Stability against breakup of charges (−2, −1, +5, −2) of masses (10, 3, 2, 1)

Four point charges move in continuous three-dimensional space, with H = Σ pᵢ²/2mᵢ + Σᵢ<ⱼ qᵢqⱼ/rᵢⱼ and ħ = 1. Particles 1 to 4 have charges −2, −1, +5, −2 and masses 10, 3, 2, 1. E is the bottom of the spectrum, at zero total momentum. Labels such as 13 name groups of particles. Is there a bound state, and by how much?

All bounds are rounded outwards (lower ones down, upper ones up). Percentages come from the printed numbers and, except the first trial function's, are rounded down.

By the HVZ theorem the continuum starts at the lowest breakup into two fragments. A trial energy proves binding only against lower bounds on those. A fragment with no attraction counts as 0, and a pair with attraction −g/r and ν = 1/mᵢ + 1/mⱼ has −g²/(2ν). Triples are bounded below by a verified local energy (Barta) or by their pairs. Upper bounds come from Gaussians or from their own breakups. Rounded outwards:
13: g = 10, ν = 0.6, energy [−83.334, −83.333]
23: g = 5, ν = 5/6, energy −15
34: g = 10, ν = 1.5, energy [−33.334, −33.333]
123: [−92.854, −92.680], at least 11% below its pair 13
134: [−99.414, −99.215], at least 19% below its pair 13
234: [−41.875, −41.784], at least 25% below its pair 34

The breakups are:
fragments | their charges | energy
134 + 2 | +1, −1 | [−99.414, −99.215]
123 + 4 | +2, −2 | [−92.854, −92.680]
13 + 24 | +3, −3 | [−83.334, −83.333]
234 + 1 | +2, −2 | [−41.875, −41.784]
12 + 34 | −3, +3 | [−33.334, −33.333]
14 + 23 | −4, +4 | −15
124 + 3 | −5, +5 | 0
The lowest is 134 + 2. If the lowest breakup has oppositely charged fragments, their 1/r tail binds them. Here every breakup is of that type. So the system is bound whatever a trial function gives.

A first trial function is exp(−Σ aᵢⱼrᵢⱼ²), with a₁₃ = 78, a₂₃ = 0.89, a₃₄ = 4.9 and the rest zero. Its kinetic energy is (3/2)Σaν ≈ (3/2)(78 × 0.6 + 0.89 × 5/6 + 4.9 × 1.5) ≈ 82.3. Each ⟨1/r⟩ is √(8/(πΩ)), where Ω is the pair's resistance in a network of conductances aᵢⱼ: Ω₁₂ = 1.136, Ω₁₃ = 0.01282, Ω₁₄ = 0.2169, Ω₂₃ = 1.124, Ω₂₄ = 1.328, Ω₃₄ = 0.2041. The potential energy is 2 × 1.497 − 10 × 14.09 + 4 × 3.426 − 5 × 1.505 + 2 × 1.385 − 10 × 3.532 ≈ −164.3. The total, about −82.0, is 18% short of −99.414.

Sums of such Gaussians, with every aᵢⱼ locally optimized as a random search adds terms, under a growing cap on their widths, give in ball arithmetic the upper bounds U. Margins are relative, and rounded down.
Gaussians | U | margin below −99.414 | below −99.215 (no proof) | seconds
1 | −85.8 | −13.7% | −13.6% | 0.03
3 | −97.6 | −1.83% | −1.63% | 0.1
8 | −101.0 | 1.59% | 1.79% | 0.4
20 | −101.979 | 2.58% | 2.78% | 1.3
60 | −102.217 | 2.81% | 3.02% | 3.6
200 | −102.236 | 2.83% | 3.04% | 15

U first passes −99.414 with eight Gaussians. The system is bound, by at least 2.82. A separate splitting of H into triples gives E ≥ −103.52, so the binding energy is at most 4.31.

In the last trial state (⟨1/r⟩ is rounded so as to raise the energy, and ⟨r⟩ is uncertified):
pairs | qᵢqⱼ | ⟨1/r⟩ | ⟨r⟩ | ⟨r⟩ of the pair alone
12 | +2 | 4.6259 | 0.320 | –
13 | −10 | 16.677 | 0.0899 | 0.0900
14 | +4 | 4.3299 | 0.335 | –
23 | −5 | 4.7519 | 0.324 | 0.250
24 | +2 | 2.7755 | 0.481 | –
34 | −10 | 4.6060 | 0.334 | 0.225